Slicing a valley into transverse oscillators

(a) A particle in two dimensions has H = −∇² + V with V = 3x⁴ + (y − x²)² (ħ²/2m = 1). E₀ is its lowest energy. Bound E₀ from below by solving for y at fixed x, and from above by a trial state.
(b) As in (a), with V = 3x⁴ + 64(y − x²)².

Bounds are rounded outwards (lower ones down, upper ones up). Gaps and percentages come from the rounded numbers as printed.

(a) At fixed x the y oscillator has energy at least 1. So E₀ is at least the lowest level of a particle on the line, for which now V = 3x⁴ + 1. Its ground state is even, so work on x > 0. For real W(x), integrating ‖ψ′ + Wψ‖² by parts gives H = A†A + U, with A = d/dx + W and U = V + W′ − W² (W(0) = 0 leaves no boundary term). As A†A ≥ 0, E₀ ≥ inf U, and a number lies under U if the difference can be written with no negative term.

With W = ax, U = 3x⁴ − a²x² + a + 1, and inf U is largest near a = 1.44. For W = 3x/2,
  W′ = 3/2 and W² = 9x²/4
  U = 3x⁴ − 9x²/4 + 5/2
  U − 133/64 = 3x⁴ − 9x²/4 + 27/64 = 3(x² − 3/8)² ≥ 0
so E₀ ≥ 133/64 > 2.07.

With W = bx² + ax, U = (3 − b²)x⁴ − 2abx³ − a²x² + 2bx + a + 1, and inf U is largest near a = 1.36 and b = 0.612. For W = 2x²/3 + 4x/3,
  W′ = 4x/3 + 4/3 and W² = 4x⁴/9 + 16x³/9 + 16x²/9
  U = 23x⁴/9 − 16x³/9 − 16x²/9 + 4x/3 + 7/3
  U − 7/3 = 23x⁴/9 − 16x³/9 − 16x²/9 + 4x/3 = x(x − 2/3)²(23x/9 + 83/189) + (25/21)x(x − 44/45)² ≥ 0
so E₀ ≥ 7/3 > 2.33.

Upper bound, in the plane. Under ψ², let x and y − κx² be independent Gaussians with variances α and β, and means 0. The Gaussian has ⟨H⟩ = 1/(4α) + 1/(4β) + ακ²/β + 9α² + β + 3α²(1 − κ)², and α = 5/24, β = 1/2 and κ = 1/4 give E₀ ≤ 6/5 + 1/2 + 5/192 + 25/64 + 1/2 + 75/1024 = 41317/15360 < 2.69.

So 2.33 ≤ E₀ ≤ 2.69, a gap of 14% of the zero-point energy. Numerically (uncertified) E₀ ≈ 2.613. On the same scale the lower bounds 2.07 and 2.33 miss it by 21% and 11%, and the upper by 2.9%. The problem on the line has its level near 2.529, so slicing causes 30% of the best lower bound's miss.

(b) At fixed x the y oscillator has energy at least 8. So E₀ is at least the lowest level of a particle on the line, for which now V = 3x⁴ + 8.

With W = ax, U = 3x⁴ − a²x² + a + 8, and inf U is largest near a = 1.44. For W = x,
  W′ = 1 and W² = x²
  U = 3x⁴ − x² + 9
  U − 71/8 = 3x⁴ − x² + 1/8 = 2(x² − 1/4)² + x⁴ ≥ 0
so E₀ ≥ 71/8 > 8.87.

With W = bx² + ax, U = (3 − b²)x⁴ − 2abx³ − a²x² + 2bx + a + 8, and inf U is largest near a = 1.36 and b = 0.612. For W = x²/2 + 3x/2,
  W′ = x + 3/2 and W² = x⁴/4 + 3x³/2 + 9x²/4
  U = 11x⁴/4 − 3x³/2 − 9x²/4 + x + 19/2
  U − 55/6 = 11x⁴/4 − 3x³/2 − 9x²/4 + x + 1/3 = (x − 4/5)²(11x²/4 + 275x/96 + 25/48) + 17x³/480 + 21x²/400 ≥ 0
so E₀ ≥ 55/6 > 9.16.

Upper bound, in the plane. The Gaussian has ⟨H⟩ = 1/(4α) + 1/(4β) + ακ²/β + 9α² + 64β + 192α²(1 − κ)², and α = 1/8, β = 1/15 and κ = 2/3 give E₀ ≤ 2 + 15/4 + 5/6 + 9/64 + 64/15 + 1/3 = 10871/960 < 11.33.

So 9.16 ≤ E₀ ≤ 11.33, a gap of 20% of the zero-point energy. Numerically (uncertified) E₀ ≈ 11.041. On the same scale the lower bounds 8.87 and 9.16 miss it by 20% and 17%, and the upper by 2.6%. The problem on the line has its level near 9.529, so slicing causes 80% of the best lower bound's miss.